13 + 3 unequal charges on the sphere S² with the Gaussian core exp(−3r²)

16 classical particles lie on the unit sphere in ℝ³: 13 of kind A with charge q = 1 and 3 of kind B with charge q = 2. A pair at chord distance r has the energy qq′ times exp(−3r²). Enclose the lowest total energy E₀.

Bounds are rounded outwards (lower ones down, upper ones up). Unless stated otherwise, gaps come from the printed bounds.

With t = x·y = 1 − r²/2, two unit charges have f(t) = exp(6t − 6). The zonal polynomials of S² are P₁ = t, P₂ = (3t² − 1)/2, P₃ = (5t³ − 3t)/2, P₄ = (35t⁴ − 30t² + 3)/8, … By the addition theorem, Σ_ij z_i z_j P_k(t_ij) ≥ 0 for any weights z.

First take z = q. Then any h = Σ c_k P_k ≤ f with c₁, c₂, … ≥ 0 gives E₀ ≥ [361c₀ − 25h(1)]/2, as Σq = 19 and Σq² = 25. That is the Delsarte–Yudin problem for M = 361/25 ≈ 14.44 equal particles. If their low multipoles vanished, a particle's partners would have Σ t^j = M⟨t^j⟩ − 1, with the uniform average ⟨t^j⟩, that is −1, 3.8133, −1, 1.888, −1, 1.0629, … The best h of degree m touches f at the nodes t of their Gauss or Radau rule, with weights w, and proves 12.5 Σ w f. The table uses the unrounded t and w.
m | t (w) | f(t) | lower bound
1 | −0.074 (13.44) | 0.001586 | 0.26
2 | −1 (3.29), 0.226 (10.15) | 6.144×10⁻⁶, 0.009628 | 1.22
3 | −0.624 (6.45), 0.432 (6.99) | 5.877×10⁻⁵, 0.03312 | 2.89
4 | −1 (1.36), −0.393 (6.42), 0.509 (5.66) | 6.144×10⁻⁶, 0.0002343, 0.05247 | 3.732
5 | −0.846 (2.82), −0.243 (5.53), 0.537 (5.08) | 1.549×10⁻⁵, 0.0005777, 0.06222 | 3.994

A single h touches f at the same t for all pairs, whatever their charges. Instead give pairs of the kinds a and b their own h_ab = c_ab + Σ G_k[a, b] P_k ≤ f. If the matrices G_k are positive semidefinite, each multipole term T_k = ½ Σ_ij q_i q_j G_k[a_i, a_j] P_k(t_ij) is nonnegative, and E is a constant plus Σ_pairs qq′(f − h_ab) + Σ T_k. A certificate of degree 4, checked in interval arithmetic, is
h_AA = 0.0546 + 0.1434 P₁ + 0.152 P₂ + 0.107 P₃ + 0.0438 P₄
h_AB = 0.0462 + 0.1134 P₁ + 0.1159 P₂ + 0.0731 P₃ + 0.0244 P₄
h_BB = 0.0378 + 0.0897 P₁ + 0.0884 P₂ + 0.0501 P₃ + 0.0136 P₄
The G_k pass an exact positivity test, with determinants 3.4×10⁻⁶, 4.0×10⁻⁶, 1.7×10⁻⁵, 3.2×10⁻⁷. The constant is qq′c_ab for each pair, less ½q² Σ_k G_k[a, a] for each particle:
E₀ ≥ 78 × 0.0546 + 78 × 0.0462 + 12 × 0.0378 − 6.5 × 0.4462 − 6 × 0.2418 = 3.9649.

Semidefinite programs give the best certificates. The middle columns are the dual optimum's nearest shell with at least 0.05 partners, as t (partners), and are uncertified.
degree | A around A | A around B | B around B | lower bound | seconds
1 | −0.048 (12) | −0.089 (13) | −0.13 (2) | 0.27 | 0.07
2 | 0.263 (9.29) | 0.205 (9.11) | 0.147 (2) | 1.25 | 0.07
4 | 0.574 (5.12) | 0.464 (4.73) | 0.375 (1.66) | 3.972 | 0.1
5 | 0.624 (4.17) | 0.478 (4.71) | 0.382 (1.47) | 4.3453 | 0.1
6 | 0.618 (4.36) | 0.504 (3.63) | 0.406 (2) | 4.3838 | 0.2
10 | 0.621 (4.25) | 0.504 (3.81) | 0.401 (1.88) | 4.3905 | 0.3
18 | 0.623 (4.22) | 0.504 (3.85) | 0.4 (1.85) | 4.3928 | 0.7

The best of 800 numerical descents (point group C3v) has its nearest pairs in these ranges (up to four in a row).
pairs | t (partners) | energy of all such pairs
A around A | 0.67 to 0.58 (3.69), 0.001 (0.92), −0.08 to −0.15 (3.23), −0.33 (0.46) | 2.54644
A around B | 0.52 to 0.5 (6), −0.18 to −0.21 (3), −0.31 (1), −0.85 to −0.9 (3) | 1.87124
B around B | −0.36 (2) | 0.00345
So 4.3928 ≤ E₀ ≤ 4.4212. Relative to the upper bound, the gap is 9.7% with a single h of degree 5, and with matrices 94% at degree 1, 72% at 2, 10% at 4, 1.7% at 5, 0.85% at 6, 0.69% at 10 and 0.64% at 18.

From unrounded values, the last gap comes from f − h on BB pairs (27%), f − h on AA pairs (23%), T₁₀ (11%), T₄ (8%) and other terms, each no larger (31% in all). In the degree-18 certificate, the top eigenvectors of G₁, G₂, …, times the charges, weight a B 1.54, 1.45, 1.31, 1.02, 0.59, −0.46 times as much as an A, against the charge ratio 2.